Seven quantum particles joined as a network of 10 bonds: bounds from springs

Seven distinguishable particles of mass 1 move in the two-dimensional continuum at zero total momentum. They are bonded along 12, 14, 15, 16, 23, 26, 34, 37, 45, 46, and H = Σpᵢ²/2mᵢ + Σ_bonds v(r), with ħ = 1. Bound the ground-state energy E for v = −1/r and v = r.

Bounds are rounded outwards (lower ones down, upper ones up), and the constants in their formulas in the safe direction. Percentages come from the printed numbers.

If the kinetic energy is at least Σap², with each p conjugate to its bond, then E is at least the sum of the lowest levels e(a) of ap² + v. The naive split divides each particle's 1/2m equally among its bonds. Any springs kr²/2 on the bonds give a split that wastes nothing: if their ground state has ⟨r²⟩ = D on a bond, then a = kD²/2 and p = Σₗ⟨rₗ·r⟩pₗ/⟨r²⟩ (optimized Hall–Post). In the tables D, a and e are rounded down in turn, and sums count each bond of a row. For k = 1 the normal modes' z = ω² solve z⁶ − 20z⁵ + 158z⁴ − 624z³ + 1277z² − 1246z + 427 = 0, and are 0.707, 1.88, 3.11, 3.68, 4.88, 5.74, so Σω = ΣD ≈ 10.50.
bonds | naive a | D | a
12 | 1/8 + 1/6 = 7/24 | 0.995251 | 0.495262
14 | 1/8 + 1/8 = 1/4 | 0.913438 | 0.417184
15 | 1/8 + 1/4 = 3/8 | 1.070598 | 0.573090
16 | 1/8 + 1/6 = 7/24 | 0.964293 | 0.464930
23 | 1/6 + 1/6 = 1/3 | 1.088125 | 0.592008
26 | 1/6 + 1/6 = 1/3 | 1.027112 | 0.527479
34 | 1/6 + 1/8 = 7/24 | 1.061567 | 0.563462
37 | 1/6 + 1/2 = 2/3 | 1.323371 | 0.875655
45 | 1/8 + 1/4 = 3/8 | 1.068729 | 0.571090
46 | 1/8 + 1/6 = 7/24 | 0.987623 | 0.487699

For v = −1/r, scaling gives e(a) = −1/a. The best springs obey k ∝ 1/D^(3/2), solved by iteration (0.07 s) and rounded.
bond | naive e | e at k = 1 | tuned k | D | a | e
12 | −3.429 | −2.020 | 0.84 | 1.1027 | 0.5106 | −1.959
14 | −4.000 | −2.398 | 1 | 0.9789 | 0.4791 | −2.088
15 | −2.667 | −1.745 | 0.69 | 1.2531 | 0.5417 | −1.847
16 | −3.429 | −2.151 | 0.94 | 1.0209 | 0.4898 | −2.042
23 | −3.000 | −1.690 | 0.6 | 1.3746 | 0.5668 | −1.765
26 | −3.000 | −1.896 | 0.79 | 1.1467 | 0.5193 | −1.926
34 | −3.429 | −1.775 | 0.64 | 1.3207 | 0.5581 | −1.792
37 | −1.500 | −1.143 | 0.21 | 2.7704 | 0.8058 | −1.242
45 | −2.667 | −1.752 | 0.69 | 1.2578 | 0.5458 | −1.833
46 | −3.429 | −2.051 | 0.88 | 1.0666 | 0.5005 | −1.999
Summing over bonds gives E ≥ −30.550 (naive), −18.621 (k = 1) and −18.493 (tuned k). Parabolas α + 1.13 kr²/2 that touch v lie above it, so envelope theory gives Σα + Σω ≤ −13.862 + 8.694 × √1.13, and E ≤ −4.620. A Gaussian with variances sD has ⟨H⟩ ≤ 2.1735/s − 11.234/√s, so E ≤ −14.516 at s = 0.15. Write it as exp(−ρ²/4s). Any function of this hyperradius ρ sees at most −0.72450∇² − 36.422/ρ in 12 dimensions, the operator that reproduces those terms, so E ≤ −15.132.
Thus −18.493 ≤ E ≤ −15.132. Relative to the best upper bound, the three splits fall short by 102%, 23% and 22%, and the envelope misses by 69%. Tuning the springs closes 4% of the gap left at k = 1.

For v = r, scaling gives e(a) ≥ 1.73721 a^(1/3). The best springs obey k ∝ 1/√D, solved by iteration (0.06 s) and rounded.
bond | naive e | e at k = 1 | tuned k | D | a | e
12 | 1.152 | 1.37445 | 0.95 | 1.023032 | 0.497132 | 1.37618
14 | 1.094 | 1.29806 | 1 | 0.931009 | 0.433388 | 1.31465
15 | 1.252 | 1.44297 | 0.91 | 1.114755 | 0.565418 | 1.43651
16 | 1.152 | 1.34580 | 0.97 | 0.983232 | 0.468871 | 1.34959
23 | 1.204 | 1.45868 | 0.9 | 1.141706 | 0.586571 | 1.45420
26 | 1.204 | 1.40363 | 0.94 | 1.057581 | 0.525684 | 1.40204
34 | 1.152 | 1.43485 | 0.92 | 1.107567 | 0.564284 | 1.43554
37 | 1.517 | 1.66199 | 0.79 | 1.481532 | 0.867000 | 1.65650
45 | 1.252 | 1.44129 | 0.91 | 1.113633 | 0.564281 | 1.43554
46 | 1.152 | 1.36742 | 0.96 | 1.009863 | 0.489515 | 1.36911
Summing over bonds gives E ≥ 12.131 (naive), 14.22914 (k = 1) and 14.22986 (tuned k). Parabolas α + 1.05 kr²/2 that touch v lie above it, so envelope theory gives Σα + Σω ≤ 5.168 + 10.065 × √1.05, and E ≤ 15.482. A Gaussian with variances sD has ⟨H⟩ ≤ 2.5163/s + 13.098 √s, so E ≤ 14.284 at s = 0.529. Functions of its hyperradius see at most −0.83877∇² + 3.8606 ρ in 12 dimensions, so E ≤ 14.271.
Thus 14.22986 ≤ E ≤ 14.271. Relative to the best upper bound, the three splits fall short by 15%, 0.29% and 0.29%, and the envelope misses by 8.5%. Tuning the springs closes 2% of the gap left at k = 1.